Quantum bond vibrations in a C₁₆H₁₄²⁺ skeleton with one six-membered ring and one eight-membered ring

In a Su–Schrieffer–Heeger model without Coulomb terms, 14 π electrons in all, each of spin ½, move on 16 carbon atoms, bonded along 1–2–3–4–5–6–7–8–9–10–11–12–13–14–15–16–11, 3–10. The one-electron matrix h has −t on each of the 17 bonds, and each t is the coordinate of its own untruncated oscillator, with the potential (t − 1)²/κ and the quantum ω. In units of an unstrained bond's hopping, κ = 0.4 and ω = 0.1. Enclose the ground energy E, counted from the free oscillators' zero-point energy.

Bounds are rounded outwards (lower ones down, upper ones up), and both terms of a bond's energy are rounded so as to lower it. The tables' gaps come from the printed numbers.

At t = 1, det(x + h) = x²(x − 1)(x + 1)(x¹² − 16x¹⁰ + 99x⁸ − 301x⁶ + 469x⁴ − 349x² + 95). The occupied Hückel levels are −2.325, −1.959, −1.644, −1.487, −1.101, −1.000, −0.795, which give −20.622. A Lewis structure that doubles 1–2, 3–10, 4–5, 6–7, 8–9, 11–16, 12–13, at t = 1.4, gives E ≤ −7·2.4 = −16.8.

At any geometry the electrons' energy is at least −tr|X| − 2μ, with X = h − μ, and tr|X| ≤ tr(A + XA⁻¹X)/2 for every matrix A > 0. That is quadratic in the t's, so H lies above a set of softened harmonic oscillators. For μ = 0 and a diagonal A, each atom adds −A/2. A bond gains −ct², with c the mean of 1/A on its two atoms, and its ground energy is −c/(1 − κc) + (ω/2)(√(1 − κc) − 1).
A = 1.9, as in McClelland's bound, gives E ≥ −16·0.95 − 17(0.6667 + 0.0056) = −26.6291. Better, take A = 1.4 on the one atom with one bond, 1.8 on the twelve atoms with two bonds and 2.2 on the three atoms with three bonds:
one bond of type 1–2: c = 40/63, 1 − κc = 47/63, energy −0.8511 − 0.0069
nine bonds of type 2–2: c = 5/9, 1 − κc = 7/9, energy −0.7143 − 0.006
five bonds of type 2–3: c = 50/99, 1 − κc = 79/99, energy −0.633 − 0.0054
two bonds of type 3–3: c = 5/11, 1 − κc = 9/11, energy −0.5556 − 0.0048
So E ≥ −(1·1.4 + 12·1.8 + 3·2.2)/2 − 1·0.858 − 9·0.7203 − 5·0.6384 − 2·0.5604 = −26.4535.

From above, relaxing the bonds to t = 1 + κp, with p the bond order, moves the levels to −2.84, −2.45, −2.04, −1.85, −1.39, −1.27, −1.03, at an elastic cost of 2.568. From the unrounded levels, that determinant gives E ≤ −23.184, and mixing in states with one phonon and one electron–hole pair gives E ≤ −23.222 (30 ms). The unrounded levels' HOMO–LUMO gap goes from 0.795 to 1.025. The tables give upper minus lower bound relative to the upper bound's gain over Hückel, here 2.600. The choice A = |X|, with μ at the Fermi level, makes the inequality exact at one geometry. At the relaxed one its diagonal is 1.26, 1.71, 1.90, 1.59, 1.64, 1.63, 1.63, 1.64, 1.60, 1.88, 1.97, 1.64, 1.70, 1.67, 1.70, 1.64. The first two rows are worked above, and each later bound is a separate certificate with a full matrix A.
A | E ≥ | gap
a number | −26.6291 | 131%
by number of bonds | −26.4535 | 124%
|X| with every t ≈ 1.24 | −23.378 | 6.0%
|X| at the relaxed geometry | −23.347 | 4.8%
optimized (50 ms) | −23.344 | 4.7%

At the relaxed geometry the comparison potential touches the true one and is convex, so for classical nuclei that geometry is the global minimum (to 10⁻⁶ in energy). The optimized A leaves frequencies of 0.72 to 0.89 times ω. Against the determinant it loses 0.160, 1.3% of that in the potential's minimum and 98.7% in zero-point energy, while the phonon admixture gains 0.038. Uncertified:
bonds | Hückel p | relaxed t | mean t in the lower bound
1–2 | 0.85 | 1.35 | 1.35
2–3 | 0.48 | 1.18 | 1.18
3–4 | 0.55 | 1.22 | 1.22
3–10 | 0.47 | 1.19 | 1.19
4–5 | 0.64 | 1.26 | 1.25
5–6, 7–8 | 0.60 | 1.24 | 1.24
6–7 | 0.62 | 1.25 | 1.25
8–9 | 0.63 | 1.25 | 1.25
9–10 | 0.57 | 1.23 | 1.23
10–11 | 0.44 | 1.17 | 1.17
11–12, 11–16 | 0.59 | 1.24 | 1.24
12–13, 15–16 | 0.69 | 1.27 | 1.27
13–14, 14–15 | 0.65 | 1.26 | 1.26

one change | range of relaxed t | E ≥, relaxed A | E ≥, optimized A | E ≤ | gap
ω = 0.03 | as above | −23.234 | −23.234 | −23.196 | 1.5%
ω = 0.3 | as above | −23.669 | −23.650 | −23.287 | 14%
ω = 0.5 | as above | −23.991 | −23.943 | −23.340 | 22%
ω = 1 | as above | −24.797 | −24.634 | −23.444 | 42%
κ = 0.1 | 1.04 to 1.09 | −21.306 | −21.306 | −21.272 | 5.2%
κ = 0.2 | 1.09 to 1.17 | −21.988 | −21.987 | −21.923 | 4.9%
κ = 0.3 | 1.13 to 1.26 | −22.668 | −22.666 | −22.573 | 4.8%
κ = 1.2 | 1.47 to 2.09 | unstable | −28.741 | −28.416 | 4.2%
κ = 1.5 | 1.56 to 2.38 | unstable | −30.772 | −30.365 | 4.2%